The 5gγ level of FH⁹⁺ at R = 6 bohr

An electron in ℝ³ has H = −½Δ − 9/r_A − 1/r_B in atomic units, with A and B fixed 6 apart. In ξ = (r_A+r_B)/6 and η = (r_B−r_A)/6, 5gγ has axial angular momentum m = 4, no node in ξ and no node in η. We enclose the 5gγ eigenvalue E.

Bounds are rounded outwards (lower ones down, upper ones up). Gaps and percentages come from the printed numbers, unless stated otherwise.

At R = 0 the level is the 5g state of charge 10, at −2. At large R, 5gγ becomes A's n = 5 parabolic state with n₁ = 0, n₂ = 0, at −81/50. The multipole series −81/50 − 1/R + 100/(27R³) estimates −1.7695, without proof.

With E = −(1/18)p², 2r_Ar_B(H−E) splits into
X = −∂(ξ²−1)∂ + 16/(ξ²−1) + p²(ξ²−1) − 60ξ on ξ > 1 and Y = −∂(1−η²)∂ + 16/(1−η²) + p²(1−η²) − 48η on |η| < 1.
Let α be X's lowest eigenvalue, and β Y's lowest. Both grow with p, and they cancel at the p of 5gγ. So any p and λ with α ≥ λ ≥ −β prove E ≥ −(1/18)p², and the reverse inequalities prove the reverse.

For a lower bound take p = 5.67 and λ = −25.3, and put ν = 60/2p = 1000/189 and x = 11.34(ξ−1). Expand in Laguerre functions, f = x² e^(−x/2) Σ cₖLₖ⁽⁴⁾(x), whose squared norms go as the binomials C(k+4,4). X is the diagonal 22.68(k+5/2) − ν(ν−1) − 60, plus D†D with D = x d/dx + x/2 − 811/189, minus 90.72/(x+22.68). D†D is a sum of squares that link neighbouring k. The last term is −4 plus more squares, since f²x/(x+22.68) is the minimum of (f−d)² + xd²/22.68 over a second series d with coefficients dₖ. Dropping the squares that reach k ≥ 2 can only lower X + 25.3. It leaves a diagonal tail ≥ 40.6 and this form, exact in the proof and rounded here:
−4.704c₀² + 89.88c₁² + (2.291c₀ + 5c₁)² + 4(c₀ − d₀)² + 20(c₁ − d₁)² + 0.8818(d₀ − d₁)².
Gaussian elimination, here and below on the exact form, gives the pivots 4.88 (d₀), 1.27 (c₀), 20.3 (d₁), 22.4 (c₁). Each negative one counts an eigenvalue under λ, and with no negative pivot, α ≥ −25.3.

On series Σ (2l+1)uₗPₗ⁽⁴⁾(η) of associated Legendre functions, Y − 25.3 has the form Σ C(l+4,8)[(2l+1)(l²+l−73.3)uₗ² + 48(l+5)(uₗ−uₗ₊₁)² + 32.1489(l+5)(l+6)(uₗ−uₗ₊₂)²/(2l+3)]. Dropping the squares that reach l ≥ 12 leaves a tail ≥ 82.7 and this symmetric 8×8 band matrix:
l | diagonal | to l+1 | to l+2 | pivot
4 | 215.3 | −432 | −263.0 | 215
5 | 2914 | −4320 | −2448 | 2047
6 | 22764 | −23760 | −12731 | 10961
7 | 127108 | −95040 | −48677 | 44473
8 | 558148 | −308880 | −152437 | 167032
9 | 2.045×10⁶ | −864864 | −413756 | 776336
10 | 5.494×10⁶ | −2162160 | – | 3.26×10⁶
11 | 1.126×10⁷ | – | – | 8.56×10⁶
With no negative pivot, β ≥ 25.3 and E ≥ −(1/18)(5.67)² ≥ −1.787.

For an upper bound keep every square, but set the coefficients with k ≥ 2 or l ≥ 12 to zero, which can only raise α and β. At p = 5.63, λ = −25.5 and ν = 3000/563, X + 25.5 gives
−5.265c₀² + 86.27c₁² + (2.329c₀ + 5c₁)² + 5(1.329c₁)² + 4(c₀ − d₀)² + 20(c₁ − d₁)² + 0.8881(d₀ − d₁)² + 5.329d₁²,
which is about −4.0 at (d₀, c₀, d₁, c₁) = (8, 10, 0, −1), so α < −25.5. Y − 25.5 gives Σ C(l+4,8)[(2l+1)(l²+l−73.5)uₗ² + 48(l+5)(uₗ−uₗ₊₁)² + 31.6969(l+5)(l+6)(uₗ−uₗ₊₂)²/(2l+3)], which is about −89881 at (u₄, u₅, u₆, u₇, u₈, u₉, u₁₀, u₁₁) = (200, 84, 30, 10, 3, 1, 0, 0). So β < 25.5 and E < −1.760.

Keeping N Laguerre and L Legendre terms, and tuning p, gives these bounds on E. The spreads are the distances between the two bounds on α, and on β, at the true p.
N | L | α spread | β spread | lower | upper | gap/(−E) | time
0 | 0 | – | – | −5.37 | none | – | 6 ms
2 | 2 | 0.08 | 56 | −4.52 | −1.49 | 171% | 7 ms
2 | 4 | 0.08 | 24 | −2.89 | −1.72 | 66% | 8 ms
2 | 6 | 0.08 | 2 | −1.846 | −1.769 | 4.3% | 7 ms
2 | 8 | 0.08 | 0.03 | −1.7752 | −1.7719 | 0.19% | 8 ms
3 | 10 | 3×10⁻⁵ | 0.0002 | −1.7724382 | −1.7724307 | 0.00042% | 9 ms
4 | 12 | 4×10⁻⁸ | 9×10⁻⁷ | −1.772431211 | −1.772431182 | 1.6×10⁻⁶% | 8 ms
The first row, with no squares, solves 10p + 30/p − 900/p² = 92. With long cuts but one whole group of squares omitted, the bound is −2.80 without p²(1−η²) (58% too low), −2.48 without 48(1−η) (40% too low), −1.89 without D†D (6.6% too low) and −1.796 without the differences of the dₖ (1.3% too low). The estimate −1.7695 was 0.17% too high.

Uncertified, the eigenfunctions of X and Y for 5gγ have ⟨ξ⟩ = 1.527, ⟨ξ²⟩ = 2.384, ⟨η⟩ = 0.620 and ⟨η²⟩ = 0.411. So ⟨1/r_A⟩ = (1/3)(1.527 + 0.620)/(2.384 − 0.411) = 0.363, ⟨1/r_B⟩ = (1/3)(1.527 − 0.620)/(2.384 − 0.411) = 0.153. Their unrounded values give ⟨−½Δ⟩ = 1.64 and, by the virial theorem, dE/dR = 0.021.

Changing the number of ξ nodes from 0, cuts that reach a gap of 0.01% before rounding give:
level | ξ, η nodes | p | N | L | E
5gγ | 0, 0 | 5.6 | 3 | 9 | [−1.7726, −1.7724]
6gγ | 1, 0 | 4.7 | 4 | 9 | [−1.2525, −1.2524]
7gγ | 2, 0 | 4.1 | 5 | 8 | [−0.93275, −0.93269]
8gγ | 3, 0 | 3.6 | 6 | 8 | [−0.72177, −0.72173]
9gγ | 4, 0 | 3.2 | 8 | 8 | [−0.57514, −0.57513]
Written as −100/(2(n−δ)²), their midpoints have the quantum defects δ ≈ −0.311, −0.318, −0.322, −0.323 and −0.324.